Ground state of 4 logarithmic charges on the interval (−1, 1) beside 3 fixed charges

4 classical unit charges move on the interval (−1, 1), with the pair energy −ln|x − x′|. Each also has the energy U(x) = −ln|x + 1| − 2 ln|x| − 5 ln|x − 1|, from a charge 1 fixed at −1, a charge 2 fixed at 0 and a charge 5 fixed at 1. Find the lowest energy E₀, and how many charges lie on each side of 0.

Bounds, including the cost of any other n, are rounded outwards (lower ones down, upper ones up). Gaps come from the printed bounds.

With the order fixed, and the number n of charges left of 0, every term is convex, so the energy lies above its tangent plane and a stationary point is that sector's minimum. Following Stieltjes, let y = Π(x − x_i). The force on x_i from the other mobile charges is y″/(2y′), and must equal U′ = −1/(x + 1) − 2/x − 5/(x − 1). So (x³ − x)y″ + (16x² + 8x − 4)y′ vanishes at all 4 zeros of y, and is a multiple of y. The leading power fixes the factor as 76x + λ, with λ still free.

Moving 76xy to the left leaves a tridiagonal eigenvalue problem for λ:
1 ↦ −76x
x ↦ −60x² + 8x − 4
x² ↦ −42x³ + 16x² − 10x
x³ ↦ −22x⁴ + 24x³ − 18x²
x⁴ ↦ 32x⁴ − 28x³
The leading minors of λ minus this matrix, by the three-term recursion, are
λ
λ² − 8λ − 304
λ³ − 24λ² − 776λ + 4864
λ⁴ − 48λ³ − 956λ² + 29536λ + 113088
λ⁵ − 80λ⁴ − 36λ³ + 74912λ² − 354048λ − 6615040

The last has 5 real roots. Each gives a y with a different n, as isolating its zeros in interval arithmetic shows, so every sector is covered. Σx and E use the unrounded zeros.
λ | Σx | zeros | n | E, at least
−27.303 | −2.696 | −0.94, −0.804, −0.602, −0.35 | 4 | 6.7244
−7.506 | −1.796 | −0.928, −0.763, −0.508, 0.403 | 3 | 6.401331
13.538 | −0.839 | −0.909, −0.689, 0.253, 0.506 | 2 | 9.3806
37.235 | 0.238 | −0.866, 0.168, 0.359, 0.577 | 1 | 15.8922
64.035 | 1.456 | 0.119, 0.265, 0.439, 0.633 | 0 | 26.4649
Each sector attains its E, so 6.401331 ≤ E₀ ≤ 6.401332, with n = 3. Any other n costs at least 0.32 more. For n = 3, y ≈ x⁴ + 1.796x³ + 0.6804x² − 0.2722x − 0.1451.

Cluster bounds, for comparison. Averaging over all subsets of m charges, E is 12/(m(m − 1)) times the mean energy of a subset in the weaker field tU, with t = (m − 1)/3. The same equation gives a subset's minimum. The last column is the gap per pair, relative to the unit coupling.
m | t | best positions | minimum | factor | lower bound | gap
2 | 1/3 | −0.91, −0.435 | 0.67476 | 6 | 4.048 | 39%
3 | 2/3 | −0.91, −0.619, 0.4 | 2.89658 | 2 | 5.793 | 10%